Keeping one direction of a positive remainder for a cubic-plus-quartic potential in two dimensions

A particle in two dimensions has H = −∇² + V with V = r⁴/2 + r³ (ħ²/2m = 1). E₀ is its lowest energy with angular momentum ℓ = 3. Compare V with a solvable potential, then improve that bound by the Cauchy–Schwarz inequality.

Bounds are rounded outwards (lower ones down, upper ones up). Percentages come from the rounded numbers as printed.

Writing ψ = r³e^(3iθ)f(r) makes f a radial function in 8 dimensions, with ∇²f = f″ + 7f′/r and weight r⁷.

With the Coulomb potential V₀ = −21/r, H₀ has levels eₙ = −441/(2n + 7)². It has φ = e^(−3r) at energy e₀ = −9 and a gap Δ = 32/9 above it. The remainder P = V − V₀ − 19 is nonnegative,
  r(V − V₀ − 19) = r⁵/2 + r⁴ − 19r + 21 = (r − 7/5)²(r³/2 + 12r²/5 + 275r/49 + 75/7) + 313r³/2450 + 37r²/125 ≥ 0
and dropping it gives E₀ ≥ −9 + 19 = 10.

Keep instead P ≥ |Pφ⟩⟨Pφ|/⟨P⟩ and H₀ ≥ e₀ + Δ(1 − |φ⟩⟨φ|). Their sum exceeds e₀ by at least the lower eigenvalue δ of a 2 × 2 matrix on the span of φ and Pφ, with trace Δ + ⟨P²⟩/⟨P⟩ and determinant Δ⟨P⟩. Averaging over the normalized φ², ⟨rⁿ⁺¹⟩/⟨rⁿ⟩ = (n + 8)/6, so ⟨1/r²⟩ = 6/7, ⟨1/r⟩ = 6/7, ⟨r²⟩ = 2, ⟨r³⟩ = 10/3, ⟨r⁴⟩ = 55/9, ⟨r⁶⟩ = 715/27, ⟨r⁷⟩ = 5005/81 and ⟨r⁸⟩ = 25025/162. Then
  ⟨P⟩ = ⟨r⁴/2 + r³ − 19 + 21/r⟩ = 55/18 + 10/3 − 19 + 18 = 97/18
  ⟨P²⟩ = ⟨r⁸/4 + r⁷ + r⁶ − 19r⁴ − 17r³ + 42r² + 361 − 798/r + 441/r²⟩ = 25025/648 + 5005/81 + 715/27 − 1045/9 − 170/3 + 84 + 361 − 684 + 378 = 60337/648
  trace = 32/9 + (60337/648)/(97/18) = 24251/1164 and determinant = 1552/81
so E₀ ≥ 10 + δ = 10 + 24251/2328 − √((24251/2328)² − 1552/81) > 10.964. From above, φ itself gives E₀ ≤ 10 + 97/18 = 277/18 < 15.389.

The state f = e^(−a²r²/2) has ⟨rⁿ⁺²⟩/⟨rⁿ⟩ = (n + 8)/(2a²) and ⟨r⟩ = 35√π/(32a), and kinetic energy 4a². So ⟨H⟩ = 4a² + 10/a⁴ + 315√π/(64a³), which has a minimum near a = 1.46, and a = 3/2 gives E₀ ≤ 9 + 160/81 + 35√π/24 = 889/81 + 35√π/24 < 13.561.

So 10.964 ≤ E₀ ≤ 13.561, a gap of 19% of the height above the bottom of the well. Numerically (uncertified) E₀ ≈ 13.4801. On the same scale the lower bounds 10.000 and 10.964 miss it by 26% and 19%, and the upper bounds 15.389 and 13.561 by 14% and 0.60%. The projection recovers 28% of what dropping P lost. Temple's inequality can't use this φ and this gap, because ⟨P⟩ ≥ Δ.